Raising a lower bound with batches of operators: 5 electrons in 5 orbitals of H₂N···H···AlH₂ with H1 1.13 Å from N and 1.95 Å from Al

The reacting complex H₂N···H···AlH₂, with H1 1.13 Å from N and 1.95 Å from Al, in a straight line. Bond lengths in Å: N–H4 1.01. We keep 5 electrons in 5 localized ROHF/6-31G* orbitals of the doublet, and freeze the other 20. Filled in the mean field: 1 = σ(N–H4), 2 = σ(H1–N). Half filled: 3 = sp(N) − sp(Al). Empty: 4 = σ*(N–H1–Al), 5 = σ*(N–H4).

Let a_p and b_p remove an up and a down electron from orbital p, and E_pq = a_p†a_q + b_p†b_q. Then H = Σ h_pq E_pq + ½ Σ (pq|rs) (E_pq E_rs − δ_qr E_ps) is defined by these rounded integrals, with h_pq = h_qp and (pq|rs) = (qp|rs) = (rs|pq). Any others are set to zero. That can drop small repulsion integrals. With that and the rounding, this H is only a model of the active space. Energies are in millihartree.
h11 = −2675, h22 = −2583, h33 = −1405, h44 = −1560, h55 = −1634, h12 = −196, h13 = −33, h14 = −73, h15 = −269, h23 = −237, h24 = −93, h25 = −28, h34 = −367, h35 = −31, h45 = −9
(11|11) = 762, (11|22) = 450, (11|33) = 249, (11|44) = 413, (11|55) = 677, (22|22) = 671, (22|33) = 345, (22|44) = 613, (22|55) = 428, (33|33) = 360, (33|44) = 349, (33|55) = 240, (44|44) = 613, (44|55) = 395, (55|55) = 663
(12|12) = 22, (13|13) = 8, (14|14) = 17, (15|15) = 169, (23|23) = 58, (24|24) = 152, (25|25) = 18, (34|34) = 54, (35|35) = 6, (45|45) = 16
(11|12) = 22, (11|13) = −7, (11|14) = 12, (11|15) = 47, (11|23) = 94, (11|24) = 90, (11|25) = 21, (11|34) = 104, (11|35) = 18, (22|12) = 31, (22|13) = 19, (22|14) = 29, (22|15) = 103, (22|23) = 84, (22|24) = −25, (22|34) = 113, (22|45) = −3, (33|12) = 7, (33|13) = 12, (33|14) = 9, (33|15) = 34, (33|23) = −23, (33|24) = −23, (33|35) = −8, (44|12) = 19, (44|13) = 15, (44|14) = 23, (44|15) = 97, (44|23) = 52, (44|24) = −60, (44|25) = −3, (44|34) = 96, (44|35) = −3, (44|45) = −6, (55|12) = 12, (55|13) = −10, (55|14) = 5, (55|15) = 14, (55|23) = 88, (55|24) = 88, (55|25) = 13, (55|34) = 98, (55|35) = 15, (55|45) = −7
(12|13) = 11, (12|14) = 17, (12|15) = 12, (12|23) = 10, (12|24) = 7, (12|25) = 15, (12|34) = 7, (12|35) = 8, (12|45) = 13, (13|14) = 11, (13|15) = 8, (13|24) = −3, (13|25) = 7, (13|35) = 3, (13|45) = 8, (14|15) = 6, (14|23) = 4, (14|24) = −3, (14|25) = 12, (14|34) = 5, (14|35) = 7, (14|45) = 14, (15|23) = 36, (15|24) = 44, (15|25) = −9, (15|34) = 37, (15|35) = −9, (15|45) = −7, (23|24) = 56, (23|34) = 42, (23|35) = 4, (23|45) = −3, (24|34) = 25, (24|45) = −6, (25|35) = 9, (25|45) = 15, (34|35) = 3, (34|45) = −5, (35|45) = 8

E₀ is the lowest energy of this finite-basis H for 5 electrons with total spin 1/2. ⟨H⟩ is linear in the moments γ_pq = ⟨E_pq⟩ and Γ(pq|rs) = ⟨E_pq E_rs⟩ − δ_qr γ_ps, the spin-free one- and two-electron reduced density matrices (RDMs). As H is real, we can take the state to be real, with γ_pq = γ_qp and Γ(pq|rs) = Γ(rs|pq) = Γ(qp|sr). Minimizing ⟨H⟩ over all values of the moments that meet a chosen set of necessary conditions is a semidefinite program, and gives a lower bound (the variational 2-RDM method, or bootstrap).

Our operators are the excitations E_pq, the triplet excitations M_pq = √6 b_p†a_q, the singlet pairs S_pq = b_q a_p + b_p a_q, the triplet pairs T_pq = √6 a_q a_p, the hole pairs S† and T†, and c_p = √2 a_p and c†. The square roots only clear fractions. Averaging a state over all directions of its spin leaves γ and Γ unchanged, so we always do so, for trial states too. Then γ and Γ determine the averages of our operators' products.

The N-representability conditions that we impose are:
- Sum rules, two for the number of electrons and one for the total spin: Σ γ_pp = 5, Σ_r Γ(pq|rr) = 4γ_pq and Σ Γ(pq|qp) = −4.
- Box bounds: 0 ≤ γ_pp ≤ 2, 0 ≤ Γ(pp|qq) ≤ 4, and any other γ is within ±1 and Γ within ±2.
- ⟨A†A⟩ ≥ 0 for each single operator A above.
- The square O†O has ⟨O†O⟩ ≥ 0 for every real combination O of the operators in a chosen basis, so that their moment matrix ⟨A†B⟩ is positive semidefinite. It has a block for each type of operator, and the constant 1 counts as type E. Complete blocks give the P (S, T), Q (S†, T†) and G (E, M) conditions.

This H is small enough to diagonalize, so we do that first. To make a trial state, we take the main kets of the exact lowest state, and optimize and round their amplitudes. This trial state, which we don't normalize, gives an upper bound. In its kets, pq creates the singlet pair a_p†b_q† + a_q†b_p†, pp creates a_p†b_p†, and a lone p creates a_p†.
ψ = 200|11 22 3⟩ − 18|22 55 3⟩ − 17|11 44 3⟩ + 10|11 34 2⟩ + 8|11 33 4⟩ + 4|11 24 3⟩ − 4|15 22 4⟩ + 3|11 33 2⟩ + 3|11 44 2⟩ + 3|15 33 2⟩ − 2|11 55 3⟩ + 2|12 45 3⟩ − 2|12 55 3⟩ − 2|15 24 3⟩ + 2|44 55 3⟩ − |12 33 5⟩ − |12 44 3⟩ − |14 22 5⟩ − |22 44 3⟩ − |34 55 2⟩
Its energy is U ≈ −7648.275, and its correlation energy, counted from its first ket, is 38. The orbitals hold 1.98, 1.98, 1.00, 0.02 and 0.02 electrons. By the gap we mean U minus the lower bound, and by a gain or loss a rise or fall of the lower bound. We also solve with complete blocks beforehand, and use that bound and E₀ to judge our progress and decide when to stop.

We start with these operators in the basis:
Complete blocks: E, S, T†
The bound is then −7666.71.

For a large molecule, one solve for each operator is too slow, so here we add batches of up to 6. A candidate is an operator or small group that would give its block a negative eigenvalue at the minimizer, and its square is that of the lowest eigenvector. In each round we shortlist up to 80 candidates, by cheap estimates that use ψ. Choices are made before rounding, and ties or very near ties are broken arbitrarily. Gains, losses and computed bounds follow from the rounded gaps, so a very small gain or loss shows as zero. Moments, matrix entries, weights and other diagnostics are each rounded from unrounded values, so they can disagree in the last digits, or show as zero when small. Numbers are computed in floating point unless they are called proved. Proved bounds are rounded outwards, and the windows between them come from the printed numbers, as do percentages. By the minimizer we mean the optimal moments, taken near their analytic centre if they aren't unique.

If a square averages to −v at the minimizer, forcing it up to zero should raise the bound by about kv²/2, where k is its stiffness. A new operator often gains more than that, since it allows other squares too. One extra solve gives the stiffness of every square: 1/k = gᵀ(∇²Φ)⁻¹g, where g is the gradient of that average with respect to the independent moments, and Φ = −μ Σ log det is the interior-point solver's barrier, summed over the blocks and scalar inequalities, at the central path's point with μ = gap/200.

Candidates can overlap, if they push the minimizer the same way. With C_ij = g_iᵀ(∇²Φ)⁻¹g_j, the overlap of two is C_ij/√(C_ii C_jj), and a batch's joint estimate is the maximum of w·v − wᵀCw/2 over weights w ≥ 0. We fill batches in several ways: by violation per operator, by estimate per operator, by whatever adds most to the joint estimate per operator, and by estimate within each of the two most promising blocks, if that gives a full batch that is new. To offset the factors √6, we divide the violations in blocks M, T and T† by 3 before comparing them. We then solve again for each batch and keep the best. The gains of single candidates and pairs are shown only for comparison, and the pairs are mostly those with the lowest and highest overlaps.

The dual solution is a certificate: it writes ⟨H⟩ as the bound plus nonnegative terms, such as weighted squares. A term's slack is its value in ψ, so the slacks add up to the gap and show where the bound, or ψ, falls short. In a tight certificate, an operator's square can therefore have a large weight only if the operator nearly annihilates ψ. A certificate's split into squares isn't unique, so squares that we quote in different places can come from different splits.

Round 1. The gap is 18.43.
The candidates in any of the batches:
add | lowest eigenvector of the enlarged matrix | eigenvalue −v | eigenvector's square in ψ | k | kv²/2 | gain
M11, M55 | 0.9 M55 + 0.4 M11 | −0.012 | 0.0032 | 10000 | 0.72 | 0.91
M15, M51 | M15 − 0.1 M51 | −0.027 | 0.0044 | 2500 | 0.91 | 1.17
M24, M32, M42 | M24 − 0.1 M42 − 0.08 M32 | −0.050 | 0.016 | 1700 | 2.1 | 2.74
M24, M42 | M24 − 0.1 M42 | −0.033 | 0.016 | 2900 | 1.6 | 1.71
S11†, S55† | S11† + 0.1 S55† | −0.032 | 0.0020 | 1600 | 0.82 | 1.15
S22†, S33† | 0.7 S22† + 0.7 S33† | −0.19 | 0.019 | 97 | 1.8 | 1.72
Some pairs of them:
one | other | overlap | gain from both
M11, M55 | M15, M51 | 0.56 | 1.41
M11, M55 | S22†, S33† | −0.03 | 2.64
M15, M51 | M24, M32, M42 | 0.08 | 5.28
M15, M51 | S11†, S55† | 0.86 | 1.25
The batches:
filled by | candidates | sum of estimates | joint estimate | gain
most violated | S22†, S33†; S11†, S55†; M24, M42 | 4.22 | 3.7 | 4.49
highest estimates | S22†, S33†; M24, M42; M15, M51 | 4.31 | 3.7 | 5.25
best joint estimate | S22†, S33†; M24, M32, M42 | 3.9 | 3.6 | 3.77
block M only | M24, M42; M15, M51; M11, M55 | 3.23 | 2.4 | 4.49
We keep M15, M24, M42, M51, S22† and S33†. To see why M15 and M51 go together, note that M15|22 55 3⟩ = −M51|11 22 3⟩. These kets have amplitudes −18 and 200 in ψ, so they cancel in M15 − 0.09 M51. Its square averages to 0.0015 in ψ, against 0.050 for M15 alone. The new certificate has M51 in the square of M15 + 0.26 M24 − 0.1 M51 − 0.03 M42, with weight 85, and its cross terms with M51 supply 54 of the coefficient 169 of Γ(15|15) in ⟨H⟩.

Round 2. The gap is 13.18.
Terms with most slack, taking at most one from each block: the square of E23 + 0.97 E24 + 0.8 E11 − 2.55 + … with weight 118 has 1.7; the square of S34 − 0.49 S24 + 0.34 S55 + 0.27 S44 + … with weight 82 has 1.4; the square of M24 + 0.27 M15 − 0.11 M42 − 0.03 M51 with weight 76 has 1.2.
The candidates in any of the batches:
add | eigenvector | −v | in ψ | k | kv²/2 | gain
M14 | 0.9 M15 + 0.3 M14 − 0.1 M51 + 0.09 M24 + … | −0.0031 | 0.0023 | 7100 | 0.03 | 0.11
M32 | 0.9 M24 + 0.4 M15 − 0.1 M42 − 0.07 M32 + … | −0.015 | 0.012 | 5200 | 0.59 | 0.92
M33 | M24 + 0.1 M15 − 0.1 M42 − 0.09 M33 + … | −0.022 | 0.012 | 7100 | 1.7 | 1.67
M34 | 0.7 M24 − 0.5 M34 − 0.5 M15 − 0.07 M42 + … | −0.015 | 0.019 | 2400 | 0.27 | 0.48
M43 | M15 − 0.2 M24 − 0.1 M51 − 0.05 M43 + … | −0.0067 | 0.0091 | 9000 | 0.20 | 0.32
M44 | 0.7 M44 − 0.6 M15 + 0.3 M24 + 0.07 M51 + … | −0.010 | 0.013 | 2800 | 0.14 | 0.21
M55 | 0.7 M55 + 0.5 M15 − 0.5 M24 − 0.05 M51 + … | −0.0060 | 0.0078 | 3900 | 0.07 | 0.14
S11† | 0.8 S33† + 0.6 S11† + 0.1 S22† | −0.040 | 0.015 | 49 | 0.04 | 0.08
S12† | 0.8 S33† + 0.6 S12† + 0.2 S22† | −0.0070 | 0.0042 | 140 | <0.01 | 0.01
S23† | 0.9 S33† − 0.4 S23† + 0.2 S22† | −0.0073 | 0.0025 | 8200 | 0.22 | 0.42
S34† | 0.9 S33† + 0.4 S22† + 0.1 S34† | −0.013 | 0.015 | 2500 | 0.21 | 0.38
S44† | 0.8 S22† + 0.6 S33† + 0.08 S44† | −0.0082 | 0.0066 | 3300 | 0.11 | 0.17
Some pairs of them:
one | other | overlap | gain from both
M33 | M43 | −0.13 | 2.09
M33 | S34† | 0.06 | 1.91
M34 | S34† | 0.41 | 0.67
S23† | S34† | 0.71 | 0.43
The batches:
filled by | candidates | sum of estimates | joint estimate | gain
most violated | S11†; S34†; S44†; M33; S23†; S12† | 2.28 | 2.0 | 2.97
highest estimates | M33; M32; M34; S23†; M43; S34† | 3.19 | 3.1 | 3.86
best joint estimate | M33; M32; M43; S11†; M55; M14 | 2.63 | 3.5 | 4.08
block M only | M33; M32; M34; M43; M44; M55 | 2.97 | 3.2 | 4.28
We keep M32, M33, M34, M43, M44 and M55.

Round 3. The gap is 8.90.
Slack in each block or other part of the certificate, leaving out any that rounds to zero: single operators 0.1, E 5.1, M 1.0, S 1.8, S† 0.2, T† 0.7.
Terms with most slack: the square of E23 + 0.89 E11 + 0.85 E22 − 3.46 + … with weight 38 has 1.4; the square of S24 − 0.55 S34 − 0.51 S44 − 0.35 S55 + … with weight 101 has 1.1.
The candidates in any of the batches:
add | eigenvector | −v | in ψ | k | kv²/2 | gain
M11 | 0.6 M55 + 0.5 M11 + 0.5 M44 + 0.4 M34 + … | −0.0080 | 0.0040 | 4900 | 0.16 | 0.43
M14 | 0.7 M15 + 0.6 M14 − 0.4 M24 − 0.09 M55 + … | −0.0081 | 0.0062 | 2200 | 0.07 | 0.15
M23 | 0.8 M15 + 0.5 M23 + 0.2 M44 + 0.1 M34 + … | −0.014 | 0.0093 | 1500 | 0.15 | 0.33
M25 | 0.6 M15 + 0.6 M24 + 0.5 M25 − 0.1 M55 + … | −0.0094 | 0.0031 | 1900 | 0.08 | 0.22
M41 | 0.9 M24 − 0.3 M44 − 0.2 M15 + 0.025 M41 + … | −0.0035 | 0.0066 | 17000 | 0.10 | 0.24
M52 | M15 − 0.2 M24 + 0.1 M55 + 0.013 M52 + … | −0.0010 | 0.0016 | 63000 | 0.03 | 0.07
S11† | 0.7 S33† + 0.7 S11† + 0.1 S22† | −0.10 | 0.017 | 40 | 0.20 | 0.21
S12† | 0.7 S12† + 0.7 S33† + 0.2 S22† | −0.019 | 0.0044 | 91 | 0.02 | 0.01
S15† | 0.9 S33† + 0.4 S15† + 0.2 S22† | −0.0020 | 0.0054 | 8000 | 0.02 | 0.04
S23† | 0.9 S33† − 0.4 S23† + 0.3 S22† | −0.0029 | 0.0029 | 11000 | 0.05 | 0.09
S34† | 0.9 S33† + 0.3 S22† + 0.05 S34† | −0.0027 | 0.0065 | 10000 | 0.04 | 0.07
S44† | 0.8 S33† + 0.5 S22† + 0.05 S44† | −0.0053 | 0.0047 | 5600 | 0.08 | 0.09
Some pairs of them:
one | other | overlap | gain from both
M11 | M23 | −0.30 | 0.98
M11 | S44† | −0.05 | 0.53
S23† | S34† | 0.64 | 0.09
S23† | S44† | 0.47 | 0.17
The batches:
filled by | candidates | sum of estimates | joint estimate | gain
most violated | S11†; S12†; S44†; M23; M25; S23† | 0.58 | 0.58 | 1.04
highest estimates | S11†; M11; M23; M41; M25; S44† | 0.77 | 0.94 | 1.61
best joint estimate | S11†; M23; M11; M41; S44†; M25 | 0.77 | 0.94 | 1.61
block M only | M11; M23; M41; M25; M14; M52 | 0.59 | 0.61 | 1.48
block S† only | S11†; S44†; S23†; S34†; S12†; S15† | 0.41 | 0.35 | 1.06
We keep M11, M23, M25, M41, S11† and S44†.

Round 4. The gap is 7.29.
The candidates in any of the batches:
add | eigenvector | −v | in ψ | k | kv²/2 | gain
M12 | 0.8 M24 + 0.3 M25 − 0.3 M12 + 0.2 M11 + … | −0.0035 | 0.0052 | 5500 | 0.03 | 0.13
M13 | 0.7 M24 + 0.5 M13 + 0.4 M44 + 0.3 M34 + … | −0.0086 | 0.010 | 1000 | 0.04 | 0.11
M14 | 0.7 M15 + 0.5 M14 + 0.2 M23 + 0.2 M11 + … | −0.0064 | 0.0073 | 2100 | 0.04 | 0.13
M21 | 0.6 M55 + 0.4 M11 + 0.4 M34 + 0.1 M21 + … | −0.0011 | 0.0041 | 23000 | 0.01 | 0.05
M22 | 0.8 M22 + 0.4 M15 + 0.4 M24 + 0.3 M25 + … | −0.014 | 0.010 | 1600 | 0.16 | 0.35
M35 | 0.8 M24 + 0.3 M55 + 0.3 M15 + 0.3 M35 + … | −0.0024 | 0.0065 | 4700 | 0.01 | 0.05
S12† | 0.7 S12† + 0.7 S33† + 0.3 S22† + 0.1 S11† + … | −0.013 | 0.0035 | 93 | 0.01 | 0.06
S13† | 0.7 S22† + 0.5 S11† + 0.5 S13† + 0.2 S33† + … | −0.0040 | 0.018 | 1200 | 0.01 | 0.02
S15† | 0.6 S22† + 0.6 S15† + 0.4 S33† + 0.3 S11† + … | −0.0059 | 0.010 | 2900 | 0.05 | 0.08
S23† | 0.8 S33† − 0.4 S23† + 0.3 S22† + 0.03 S44† + … | −0.0037 | 0.0016 | 8100 | 0.06 | 0.09
S34† | 0.8 S22† + 0.6 S11† + 0.2 S33† + 0.1 S34† + … | −0.017 | 0.022 | 1900 | 0.27 | 0.29
S55† | 0.8 S11† + 0.6 S22† − 0.1 S33† + 0.09 S55† + … | −0.028 | 0.0041 | 1700 | 0.67 | 0.52
Some pairs of them:
one | other | overlap | gain from both
M12 | S13† | −0.21 | 0.17
M13 | S12† | 0.38 | 0.14
M13 | S15† | −0.10 | 0.19
S34† | S55† | 0.46 | 0.93
The batches:
filled by | candidates | sum of estimates | joint estimate | gain
most violated | S55†; S34†; S12†; S15†; M22; S13† | 1.17 | 0.84 | 1.49
highest estimates | S55†; S34†; M22; S23†; S15†; M14 | 1.25 | 0.92 | 1.73
best joint estimate | S55†; M22; M13; M14; S34†; S23† | 1.24 | 1.0 | 1.76
block S† only | S55†; S34†; S23†; S15†; S13†; S12† | 1.07 | 0.74 | 1.33
block M only | M22; M14; M13; M12; M35; M21 | 0.29 | 0.24 | 0.82
We keep M13, M14, M22, S23†, S34† and S55†. Since M13 puts an electron into the nearly full σ(N–H4), it nearly annihilates ψ, and its square averages to only 0.028 there. The new certificate has M13 in the square of M15 + 0.94 M55 + 0.56 M11 + 0.15 M13 + …, with weight 38, and its cross terms with M13 supply −11 of the coefficient −20 of Γ(13|55) in ⟨H⟩.

With 24 operators added, the bound is −7653.81 and the gap is 5.53. We stop here, because little is left to gain in this way.

To judge what completing one block would gain, we can add up kv²/2 over the negative eigenvectors that it would have at the last minimizer:
block | lowest eigenvalue | Σ kv²/2 | gain
M | −0.012 | 0.15 | 0.37
S† | −0.011 | 0.24 | 0.39
T | −0.0067 | 0.21 | 0.31
Completing every block, which gives all of P, Q and G, would leave a gap of 4.72. Adding the T1 and T2 conditions as well, ⟨O†O + OO†⟩ ≥ 0 for every cubic O, would leave 0.929.

The sum-of-squares certificate for the conditions that we chose, rounded to rational numbers and verified in exact arithmetic, proves E₀ ≥ −7653.81. These are some of its main squares:
weight | operator | slack
470 | E15 + 0.16 E11 + 0.14 E24 − 0.56 + … | 0.4
253 | E11 + 0.98 E55 + 0.41 E24 − 2.23 + … | 0.5
185 | M24 + 0.12 M22 + 0.11 M15 + 0.11 M44 + … | 0.5
129 | E22 + 0.98 E44 + 0.6 E23 − 1.98 + … | 0.5
108 | E24 + 0.21 E23 − 0.19 E25 − 0.15 E21 + … | 0.3
64 | S55 + 0.18 S44 + 0.18 S34 − 0.17 S45 + … | 0.2
Since E15 puts an electron into the nearly full σ(N–H4), it nearly annihilates ψ, and its square averages to only 0.020 there.
The sum E11 + E55 counts the electrons in σ(N–H4) and σ*(N–H4) together, and that number fluctuates much less than its parts: its variance is 0.00073 in ψ, against 0.035 for E11 alone.
The sum E22 + E44 counts the electrons in σ(H1–N) and σ*(N–H1–Al) together, and that number fluctuates much less than its parts: its variance is 0.0040 in ψ, against 0.041 for E22 alone.

With the trial state, we have proved −7653.81 ≤ E₀ ≤ −7648.27, a window of 5.54, or 15% of ψ's correlation energy. Our earlier diagonalization gave E₀ ≈ −7648.95, so the lower bound is off by 4.86 and the upper by 0.68.